Delsarte–Yudin and Cohn–Woo three-point bounds for 7 axes on ℝP² with the Yukawa repulsion exp(−5r)/r

N = 7 undirected axes in ℝ³ act as classical particles. Two at an angle θ have the distance r = sin θ. The energy E sums exp(−5r)/r over all 21 pairs, and E₀ is its minimum.

Bounds are rounded outwards (lower ones down, upper ones up). The percentages that pairs and triples leave or close come from the printed bounds.

Write exp(−5r)/r as f(t), with t = cos²θ. The zonal polynomials of ℝP² are P₁ = (3t − 1)/2, P₂ = (35t² − 30t + 3)/8, P₃ = (231t³ − 315t² + 105t − 5)/16, P₄ = (6435t⁴ − 12012t³ + 6930t² − 1260t + 35)/128, … By the addition theorem, each structure factor S_k = 1 + (2/7) Σ_pairs P_k(t) is a sum of squares. For h = Σ c_k P_k,
E = 24.5 c₀ − 3.5 h(1) + Σ_pairs (f − h) + 3.5 Σ_(k≥1) c_k S_k,
so E₀ ≥ 24.5 c₀ − 3.5 h(1) if h ≤ f and c₁, c₂, … ≥ 0.

Where should h touch f? The uniform moments are ⟨t^j⟩ = 1/3, 1/5, 1/7, … If S₁ to S_m vanished, a particle's 6 partners would have Σ t^j = 7⟨t^j⟩ − 1 = 4/3, 2/5, 0, … up to j = m. Rule m, the Gauss or Radau quadrature for these sums, puts w partners at each root t of a polynomial. As f's derivatives are nonnegative, its Hermite interpolant there is an h ≤ f. Each has c_k ≥ 0, and proves E₀ ≥ 3.5 Σ w f. The last column is the rule's own 1 + Σ w P_(m+1)(t), which no real configuration can make negative. All entries are calculated from the unrounded t and w.
m | polynomial | t (w) | f(t) | lower bound | S_(m+1)
1 | 9t − 2 | 2/9 (6) | 0.01379 | 0.2895 | −0.45
2 | t(10t − 3) | 0 (1.56), 3/10 (4.44) | 0.006738, 0.01822 | 0.32018 | 1.7
At m = 3, 35t² + 30t − 9 has a root outside (0, 1). Rule 2 has S₄ = 1.7, S₅ = −0.56, S₆ = 2.0, S₇ = 1.2, S₈ = 0.36. Imposing S_k ≥ 0 up to k = 14 gives 0.32221.

For an explicit h of degree 2, round the nodes to 0, 0.3, 0.3 (doubled where h is tangent). Calculated unrounded and shown to 6 decimals, f's divided differences are
order 0: 0.006738, 0.018225, 0.018225
order 1: 0.03829, 0.067475
order 2: 0.097284
h = 0.006738 + 0.03829t + 0.097284t(t − 0.3)
= 0.006738 + 0.009105t + 0.097284t²
= 0.02923 + 0.061661 P₁ + 0.022236 P₂.
Here f − h = t(t − 0.3)² f⁽³⁾(ξ)/6 ≥ 0, h(1) = 0.113127 and E₀ ≥ 0.3201.

Could real particles follow rule 2? Call its shells A, B. The polynomials ℓ_a = Σ ℓ_ak P_k that are 1 on shell a and 0 on the others are −0.1111 − 2.2222 P₁, 1.1111 + 2.2222 P₁. Sums of their products would be uniform averages, so a pair in shell c, at t, would carry 7 Σ ℓ_ak ℓ_bk P_k(t)/n_k − ℓ_a(1)δ_bc − ℓ_b(1)δ_ac triangles with the other sides a and b, where n_k = 1, 5 counts harmonics. The table uses the unrounded t and ℓ.
ab on c | Gram determinant (best signs) | count
AA on A | 1 | 1.296
AB on A | 0.7 | −0.741
BB on A | 0.4 | 5.185
AA on B | 0.7 | −0.259
AB on B | 0.4 | 1.815
BB on B | 0.429 | 1.63
The count is negative for AB on A and AA on B.

For three distinct particles x, y, z let u = x·y, v = x·z, p = y·z − uv and q = (1 − u²)(1 − v²). The zonal polynomials of the azimuths about x become Q₀ = 1, Q₁ = p, Q₂ = 2p² − q, Q₃ = 4p³ − 3pq, Q₄ = 8p⁴ − 8p²q + q², Q₅ = 16p⁵ − 20p³q + 5pq², … Averaged over triples, for i, j of the parity of k, M_k[i, j] = 5⟨u^i v^j Q_k⟩ + ⟨u^(i+j) (1 − u²)^k⟩ is positive semidefinite, by the same addition theorem, and the Gram determinant requires q ≥ p². A semidefinite program adds this up to total degree D, and interval arithmetic verifies its bound.
D | moments | nearest shells t (w) with w > 0.06, uncertified | lower bound | seconds
8 | 14 | 0 (1.1), 0.12 (1.3), 0.32 (3.6) | 0.32352 | 0.2
12 | 33 | 0 (0.9), 0.11 (1.7), 0.33 (3.4) | 0.325160323 | 1.8

The best of 1000 numerical descents has, numerically, the point group Oh, 2 kinds of site (4 + 3) and the Delaunay coordinations 4 (×3), 6 (×4). Its pairs lie at t = 0 (×3), 1/9 (×6), 1/3 (×12), where f = 0.006738, 0.009512, 0.02066. Its verified energy gives 0.325160323 ≤ E₀ ≤ 0.325160324. Pairs alone leave 0.91% of the upper bound. Triples close 44.4% of that at D = 8 and over 99.9% at D = 12, leaving under 10⁻⁵%.

At D = 12 the gain over pairs (uncertified) falls to under 1% without M₁, under 1% without M₂ and 7% without M₃. It stays above 95% without any one of q ≥ p², M₀, M₄ and M₅. These tests don't cover the other constraints. No pair's slack can exceed the gap, so interval bounds on it show that a ground state has every r in [0.816, 0.817], [0.942, 0.943] or [0.999, 1].